Extended Bose–Hubbard model on the dimerized chain at fixed chemical potential: moment bootstrap

Each site of the infinite dimerized chain (odd and even bonds alternate) holds any number of bosons, n = b†b. A site has 1 odd bond and 1 even bond.
H = −Σ_odd (b_i†b_j + h.c.) − 2 Σ_even (b_i†b_j + h.c.) + (3/2) Σ_odd n_i n_j + 3 Σ_even n_i n_j + 4 Σ n_i(n_i − 1) − 7 Σ n_i.
Bound e, the lowest energy per site over all particle numbers.

Bounds and proved ranges are rounded outwards (lower ends down, upper ends up). Gaps come from the rounded bounds.

For a first lower bound, dropping (b_i − b_j)†(b_i − b_j) ≥ 0 and n_i n_j ≥ 0 from every bond leaves 4n(n − 1) − 10n on each site. For n = 0, 1, 2, … this convex function starts 0, −10, −12, −6, 8, so e ≥ −12.

Trial states give the upper bounds −5.510 from a mean-field product with ⟨n⟩ = 1.01 and |⟨b⟩| = 0.84; −6.051 from a product of clusters of 4 sites; −5.978, −6.159, −6.170 and −6.170 from matrix-product states of bond dimension 2, 4, 8 and 12.

The bootstrap works with the moments of a large periodic lattice's ground state, which stays a ground state when averaged over the space group, complex conjugation and the global phase. Let 1 be a neighbour of site 0 across an odd bond and 2 be a neighbour across an even bond, and average over the choices. Then
e = −7⟨n⟩ + 4⟨b†²b²⟩ − ⟨b₀†b₁⟩ − 2⟨b₀†b₂⟩ + ¾⟨n₀n₁⟩ + (3/2)⟨n₀n₂⟩.
Minimizing this under constraints that the ground state obeys gives a lower bound. For any operators O, the matrix ⟨O†O′⟩ is positive (positivity), and ⟨[H, O]⟩ = 0 (stationarity). As no O can lower the energy, the matrix G(O, O′) = ½⟨O†[H, O′] + O′†[H, O]⟩ is positive too (stability). For example,
G(b, b) = 7⟨n⟩ − 8⟨b†²b²⟩ + ⟨b₀†b₁⟩ + 2⟨b₀†b₂⟩ − (3/2)⟨n₀n₁⟩ − 3⟨n₀n₂⟩
G(b†, b†) = −7 + (27/2)⟨n⟩ + 8⟨b†²b²⟩ − ⟨b₀†b₁⟩ − 2⟨b₀†b₂⟩ + (3/2)⟨n₀n₁⟩ + 3⟨n₀n₂⟩
G(n, n) = ⟨b₀†b₁⟩ + 2⟨b₀†b₂⟩
G(b², b²) = 6⟨b†²b²⟩ − 16⟨b†³b³⟩ + 2⟨b₀†²b₀b₁⟩ + 4⟨b₀†²b₀b₂⟩ − 3⟨b₀†²b₁†b₀²b₁⟩ − 6⟨b₀†²b₂†b₀²b₂⟩
G(b†b², b†b²) = −⟨b†²b²⟩ − 17⟨b†³b³⟩ − 8⟨b†⁴b⁴⟩ + 2⟨b₀†²b₀b₁⟩ + 4⟨b₀†²b₀b₂⟩ − (3/2)⟨b₀†²b₁†b₀²b₁⟩ − 3⟨b₀†²b₂†b₀²b₂⟩ + ⟨b₀†³b₀²b₁⟩ + 2⟨b₀†³b₀²b₂⟩ − (3/2)⟨b₀†³b₁†b₀³b₁⟩ − 3⟨b₀†³b₂†b₀³b₂⟩
G(b†², b†²) = −12 + 90⟨n⟩ + 90⟨b†²b²⟩ + 16⟨b†³b³⟩ − 4⟨b₀†b₁⟩ − 8⟨b₀†b₂⟩ + 12⟨n₀n₁⟩ + 24⟨n₀n₂⟩ − 2⟨b₀†²b₀b₁⟩ − 4⟨b₀†²b₀b₂⟩ + 3⟨b₀†²b₁†b₀²b₁⟩ + 6⟨b₀†²b₂†b₀²b₂⟩
G(b, b†b²) = −⟨b†²b²⟩ − 8⟨b†³b³⟩ + ⟨b₀†²b₀b₁⟩ + 2⟨b₀†²b₀b₂⟩ − (3/2)⟨b₀†²b₁†b₀²b₁⟩ − 3⟨b₀†²b₂†b₀²b₂⟩

The first rung is positivity for the operators 1, b₀², b₀³, and b, b† and n on site 0 and its 2 neighbours. Later rungs add stationarity and stability, which grow with the moments in use, and these groups of operators with their adjoints (not counting any that the first rung has):
hops (16 operators): b_i†b_j, n_j on bonds with an end within two steps
far (24 operators): b within seven steps
two-step (6 operators): b_i†b_k for two-step paths that contain site 0
cubics (70 operators): b_i, n_i b_i, n_i b_j, b_i†b_j² on the hops' bonds
pairs (25 operators): b_i², b_i b_j there
quartics (37 operators): b_i†²b_i², b_i†²b_i b_j, n_i n_j there
integers: ⟨O†(n₀ − m)(n₀ − m − 1)O′⟩ is positive, for m = 0…3 and O of degree 2 or less
Each dual certificate is checked in interval arithmetic. Its residual is controlled by a priori bounds ⟨b†ᵏbᵏ⟩ ≤ 2.3, 2.9, 2.5, 1.7, … for k = 1, 2, …, which follow from G(bᵏ, bᵏ) ≥ 0.

Each row keeps the earlier constraints. Where there was a choice, the first column shows the gap that each candidate would leave, and the best was taken. Gaps to −6.170 are relative to the size of the best trial state's hopping energy, which is 2.29.
gap if added | added | moments | largest matrix | e ≥ | gap | seconds (other candidates excluded)
– | first rung | 9 | 4 | −7.841 | 73% | 0.02
– | stationarity and stability | 20 | 4 | −7.841 | 73% | 0.02
hops 11%, far 73%, two-step 49%, cubics 28%, pairs 73%, quartics 69%, integers 69% | hops | 181 | 20 | −6.421 | 11% | 0.06
far 11%, two-step 10%, cubics 6.5%, pairs 7.6%, quartics 5.8%, integers 11% | quartics | 430 | 57 | −6.302 | 5.8% | 0.3
far 5.8%, two-step 5.1%, cubics 4.3%, pairs 5.3%, integers 5.6% | cubics | 1636 | 57 | −6.269 | 4.3% | 4
far 4.3%, two-step 3.8%, pairs 4.3%, integers 4.1% | two-step | 1773 | 63 | −6.256 | 3.8% | 5
far 3.7%, pairs 3.8%, integers 3.6% | integers | 1874 | 63 | −6.252 | 3.6% | 6
far 3.5%, pairs 3.5% | far | 2194 | 63 | −6.251 | 3.5% | 11
– | pairs | 2366 | 63 | −6.250 | 3.5% | 13
The last rung has 200 stationarity equations. Its gap is 6.2% without hops, 6.2% without stability, 4.6% without quartics, 4.1% without cubics, 4.0% without two-step, 3.7% without integers, 3.6% without stationarity and still 3.5% without far or without pairs.

Some optimal moments of the first and last rungs follow. They are uncertified, and quantities at an optimum use their unrounded values. Extremizing a moment on the last rung, with the energy held below the best trial state's, proves a range for it. A dash marks a first-rung moment that isn't in e, or a range that wasn't calculated.
moment | first rung | last rung | proved range
⟨n⟩ | 1.12 | 1.03 | 0.93 to 1.14
⟨b†²b²⟩ | 0.13 | 0.37 | 0.25 to 0.54
⟨b₀†b₁⟩ | 1.12 | 0.70 | 0.48 to 0.85
⟨b₀†b₂⟩ | 1.120 | 0.903 | –
⟨n₀n₁⟩ | 1.254 | 0.984 | –
⟨b†³b³⟩ | – | 0.033 | –
At the last optimum, G(b, b†b²)² ≤ G(b, b) G(b†b², b†b²) reads 0.0566² ≤ 2.76 × 1.42. The bounds leave open whether the density is exactly 1. In all, −6.250 ≤ e ≤ −6.170. Fitted to the last rung's moments, the operator A ≈ b₀ + 0.77n₀b₀ − 0.34 Σ_odd b_j − 1.19 Σ_even b_j − 0.022n₀ Σ_odd b_j + 0.24n₀ Σ_even b_j − 0.0094 Σ_odd n_j b_j − 0.2 Σ_even n_j b_j has ⟨A†A⟩ = 0.022 before rounding, against 1.0 for its first term alone, so its square is a nearly tight constraint.

With stationarity, stability, hops, quartics and cubics added, at other chemical potentials:
coefficient of Σ n | e ≥ | trial state's e | ⟨n⟩
−3 | −2.72 | −2.61 | 0.58 to 0.86
−5 | −4.35 | −4.21 | 0.75 to 1.03
−9 | −8.51 | −8.34 | 1.05 to 1.35
−11 | −11.07 | −10.90 | 1.22 to 1.51